Stability against breakup of charges (+4, −1, −1, −1, −1) of masses (10, 5, 3, 3, 1)

Five point charges move in continuous three-dimensional space, with H = Σ pᵢ²/2mᵢ + Σᵢ<ⱼ qᵢqⱼ/rᵢⱼ and ħ = 1. Particles 1 to 5 have charges +4, −1, −1, −1, −1 and masses 10, 5, 3, 3, 1. E is the bottom of the spectrum, at zero total momentum, with identical particles symmetric in space. Labels such as 12 name groups of particles. Is there a bound state, and by how much?

All bounds are rounded outwards (lower ones down, upper ones up). Percentages come from the printed numbers and, except the first trial function's, are rounded down.

By the HVZ theorem the continuum starts at the lowest breakup into two fragments. A trial energy proves binding only against lower bounds on those. A fragment with no attraction counts as 0, and a pair with attraction −g/r and ν = 1/mᵢ + 1/mⱼ has −g²/(2ν). Triples are bounded below by a verified local energy (Barta) or by their pairs, and quadruples by a splitting into triples. Upper bounds come from Gaussians or from their own breakups. Rounded outwards:
12: g = 4, ν = 0.3, energy [−26.667, −26.666]
13, 14: g = 4, ν = 13/30, energy [−18.462, −18.461]
15: g = 4, ν = 1.1, energy [−7.273, −7.272]
123, 124: [−39.112, −39.034], at least 46% below its pair 12
125: [−31.047, −30.985], at least 16% below its pair 12
134: [−31.640, −31.594], at least 71% below its pair 13
135, 145: [−22.922, −22.880], at least 23% below its pair 13
1234: [−47.178, −46.768]
1235, 1245: [−41.324, −41.120]
1345: [−33.907, −33.742]

The breakups, up to symmetry, are:
fragments | their charges | energy
1234 + 5 | +1, −1 | [−47.178, −46.768]
1235 + 4 | +1, −1 | [−41.324, −41.120]
123 + 45 | +2, −2 | [−39.112, −39.034]
1345 + 2 | +1, −1 | [−33.907, −33.742]
134 + 25 | +2, −2 | [−31.640, −31.594]
125 + 34 | +2, −2 | [−31.047, −30.985]
345 + 12 | −3, +3 | [−26.667, −26.666]
135 + 24 | +2, −2 | [−22.922, −22.880]
235 + 14 | −3, +3 | [−18.462, −18.461]
234 + 15 | −3, +3 | [−7.273, −7.272]
2345 + 1 | −4, +4 | 0
The lowest is 1234 + 5. If the lowest breakup has oppositely charged fragments, their 1/r tail binds them. Here every breakup is of that type. So the system is bound whatever a trial function gives.

A first trial function is exp(−Σ aᵢⱼrᵢⱼ²), with a₁₂ = 45, a₁₃ = a₁₄ = 13, a₁₅ = 0.27 and the rest zero. Its kinetic energy is (3/2)Σaν ≈ (3/2)(45 × 0.3 + 2 × 13 × 13/30 + 0.27 × 1.1) ≈ 37.6. Each ⟨1/r⟩ is √(8/(πΩ)), where Ω is the pair's resistance in a network of conductances aᵢⱼ: Ω₁₂ = 0.02222, Ω₁₃ = Ω₁₄ = 0.07692, Ω₁₅ = 3.704, Ω₂₃ = Ω₂₄ = 0.09915, Ω₂₅ = 3.726, Ω₃₄ = 0.1538, Ω₃₅ = Ω₄₅ = 3.781. The potential energy is −4 × 10.71 − 8 × 5.754 − 4 × 0.8292 + 2 × 5.068 + 0.8267 + 4.069 + 2 × 0.8207 ≈ −75.5. The total, about −37.9, is 20% short of −47.178.

Sums of such Gaussians, symmetrized and with every aᵢⱼ locally optimized as a random search adds terms, under a growing cap on their widths, give in ball arithmetic the upper bounds U. Margins are relative, and rounded down.
Gaussians | U | margin below −47.178 | below −46.768 (no proof) | seconds
1 | −40.1 | −15.1% | −14.3% | 0.02
4 | −46.0 | −2.50% | −1.65% | 0.1
12 | −47.0 | −0.378% | 0.496% | 0.5
35 | −47.275 | 0.205% | 1.08% | 1.3
100 | −47.330 | 0.322% | 1.20% | 3.9
300 | −47.338 | 0.339% | 1.21% | 27

U first passes −47.178 with 35 Gaussians. The system is bound, by at least 0.160. A separate splitting of H into triples gives E ≥ −48.02, so the binding energy is at most 1.26.

In the last trial state (⟨1/r⟩ is rounded so as to raise the energy, and ⟨r⟩ is uncertified):
pairs | qᵢqⱼ | ⟨1/r⟩ | ⟨r⟩ | ⟨r⟩ of the pair alone
12 | −4 | 12.451 | 0.123 | 0.113
13, 14 | −4 | 7.4105 | 0.212 | 0.163
15 | −4 | 1.2004 | 1.33 | 0.413
23, 24 | +1 | 5.6731 | 0.245 | –
25 | +1 | 1.1732 | 1.33 | –
34 | +1 | 4.4429 | 0.307 | –
35, 45 | +1 | 1.1272 | 1.35 | –